Temple's inequality for hard-core bosons on a graph of eight sites and nine bonds

The bonds ⟨ij⟩ are 1–2, 1–3, 2–4, 3–5, 3–6, 4–7, 4–8, 5–7, 6–8. N bosons, at most one to a site, have H = Σ [V nᵢnⱼ − t(bᵢ†bⱼ + bⱼ†bᵢ)]. Enclose the lowest eigenvalue E₀ for
  (a) N = 5; t = 1; V = 3
  (b) N = 5; t = 1 on 1–2, 5–7, 6–8 and 3 elsewhere; V = −4 on 1–2, 5–7, 6–8 and 2 elsewhere

Bounds on energies and overlaps are rounded outwards (lower ones down, upper ones up). Percentages come from the rounded numbers as printed.

(a) No off-diagonal element is positive, so by Perron–Frobenius some ground state is nonnegative and has every symmetry. Up to the site permutations (1 7 6 2 5 8)(3 4) and (1 5)(2 7), the amplitudes (with their weights) are ψ₁ on 11111000 (12), ψ₂ on 11101100 (6), ψ₃ on 11101010 (6), ψ₄ on 11101001 (12), ψ₅ on 11100011 (6), ψ₆ on 11001110 (6), ψ₇ on 10111100 (2), ψ₈ on 10111001 (6). The weight w counts the configurations that share an amplitude. H is symmetric for the squared norm Σ wψ², and ⟨H⟩ = Σ wψ(Hψ)/Σ wψ². On the amplitudes, H acts as
  (Hψ)₁ = 11ψ₁ − ψ₃ − ψ₄ − ψ₅
  (Hψ)₂ = 12ψ₂ − 2ψ₄ − ψ₇
  (Hψ)₃ = −2ψ₁ + 12ψ₃ − ψ₆
  (Hψ)₄ = −ψ₁ − ψ₂ + 9ψ₄ − ψ₅ − ψ₆ − ψ₈
  (Hψ)₅ = −2ψ₁ − 2ψ₄ + 6ψ₅ − 2ψ₆ − ψ₈
  (Hψ)₆ = −ψ₃ − 2ψ₄ − 2ψ₅ + 5ψ₆
  (Hψ)₇ = −3ψ₂ + 9ψ₇ − 3ψ₈
  (Hψ)₈ = −2ψ₄ − ψ₅ − ψ₇ + 7ψ₈

Delete row and column 5. What is left maps (1, 1, 1, 2, 5, 2, 2) to (8, 6, 5, 9, 20, 9, 8), so none of its levels is below the smallest entry-by-entry ratio of the second vector to the first (Barta). By interlacing, the second level of these equations is at least β = 4. Then ⟨(H − E₀)(H − β)⟩ ≥ 0 gives E₀ ≥ ⟨H⟩ − σ²/(β − ⟨H⟩), for a state of variance σ² with ⟨H⟩ < β (Temple), while E₀ ≤ ⟨H⟩.

ψ = (1, 0, 1, 2, 4, 4, 1, 2) has Hψ = (4, −5, 6, 7, 8, 7, 3, 5), and
  ⟨ψ|ψ⟩ = 12 + 6 + 48 + 96 + 96 + 2 + 24 = 284
  ⟨ψ|Hψ⟩ = 48 + 36 + 168 + 192 + 168 + 6 + 60 = 678
  ⟨Hψ|Hψ⟩ = 192 + 150 + 216 + 588 + 384 + 294 + 18 + 150 = 1992
So ⟨H⟩ = 678/284 = 339/142 ≤ 2.3874 and σ² = 1992/284 − (678/284)² ≈ 1.3148. In terms of the three sums, Temple's bound is (β⟨ψ|Hψ⟩ − ⟨Hψ|Hψ⟩)/(β⟨ψ|ψ⟩ − ⟨ψ|Hψ⟩), so E₀ ≥ [4·678 − 1992]/[4·284 − 678] = 360/229 ≥ 1.5720.

ψ = (2, 1, 2, 5, 12, 13, 3, 5) has Hψ = (3, −1, 7, 12, 27, 29, 9, 10), and
  ⟨ψ|ψ⟩ = 48 + 6 + 24 + 300 + 864 + 1014 + 18 + 150 = 2424
  ⟨ψ|Hψ⟩ = 72 − 6 + 84 + 720 + 1944 + 2262 + 54 + 300 = 5430
  ⟨Hψ|Hψ⟩ = 108 + 6 + 294 + 1728 + 4374 + 5046 + 162 + 600 = 12318
So ⟨H⟩ = 5430/2424 = 905/404 ≤ 2.2401 and σ² = 12318/2424 − (5430/2424)² ≈ 0.0636. Then E₀ ≥ [4·5430 − 12318]/[4·2424 − 5430] = 1567/711 ≥ 2.2039. This state's squared overlap with the ground state is at least (β − ⟨H⟩)/(β − E₀) (Eckart), and so by the lower bound at least 0.979.

Hence 2.2039 ≤ E₀ ≤ 2.2401, a gap of 0.96% of the trial energy's depth below the best unsymmetrized configuration (at 6). Numerically (uncertified) E₀ ≈ 2.2341, so the lower bound has 83% of the slack.

(b) Now
  (Hψ)₁ = ψ₁ − 3ψ₃ − 3ψ₄ − 3ψ₅
  (Hψ)₂ = 2ψ₂ − 2ψ₄ − 3ψ₇
  (Hψ)₃ = −6ψ₁ − 4ψ₃ − 3ψ₆
  (Hψ)₄ = −3ψ₁ − ψ₂ − ψ₅ − 3ψ₆ − 3ψ₈
  (Hψ)₅ = −6ψ₁ − 2ψ₄ − 2ψ₅ − 6ψ₆ − 3ψ₈
  (Hψ)₆ = −3ψ₃ − 6ψ₄ − 6ψ₅ − 9ψ₆
  (Hψ)₇ = −9ψ₂ + 6ψ₇ − 3ψ₈
  (Hψ)₈ = −6ψ₄ − 3ψ₅ − ψ₇ + 4ψ₈

Delete row and column 6. What is left maps (4, 2, 5, 3, 5, 2, 3) to (−35, −8, −44, −28, −49, −15, −23), so β = −49/5.

ψ = (1, 0, 1, 1, 2, 3, 0, 1) has Hψ = (−11, −2, −19, −17, −33, −48, −3, −8), and
  ⟨ψ|ψ⟩ = 12 + 6 + 12 + 24 + 54 + 6 = 114
  ⟨ψ|Hψ⟩ = −132 − 114 − 204 − 396 − 864 − 48 = −1758
  ⟨Hψ|Hψ⟩ = 1452 + 24 + 2166 + 3468 + 6534 + 13824 + 18 + 384 = 27870
So ⟨H⟩ = −1758/114 = −293/19 ≤ −15.4210 and σ² = 27870/114 − (1758/114)² ≈ 6.6648. Then E₀ ≥ [−(49/5)·(−1758) − 27870]/[−(49/5)·114 + 1758] = −1478/89 ≥ −16.6068.

ψ = (4, 1, 6, 5, 10, 16, 1, 3) has Hψ = (−59, −11, −96, −80, −159, −252, −12, −49), and
  ⟨ψ|ψ⟩ = 192 + 6 + 216 + 300 + 600 + 1536 + 2 + 54 = 2906
  ⟨ψ|Hψ⟩ = −2832 − 66 − 3456 − 4800 − 9540 − 24192 − 24 − 882 = −45792
  ⟨Hψ|Hψ⟩ = 41772 + 726 + 55296 + 76800 + 151686 + 381024 + 288 + 14406 = 721998
So ⟨H⟩ = −45792/2906 ≤ −15.7577 and σ² = 721998/2906 − (45792/2906)² ≈ 0.1443. Then E₀ ≥ [−(49/5)·(−45792) − 721998]/[−(49/5)·2906 + 45792] ≥ −15.7820. This state's squared overlap with the ground state is at least 0.995.

Hence −15.7820 ≤ E₀ ≤ −15.7577, a gap of 0.31% of the trial energy's depth below the best unsymmetrized configuration (at −8). Numerically E₀ ≈ −15.7660, so the lower bound has 66% of the slack.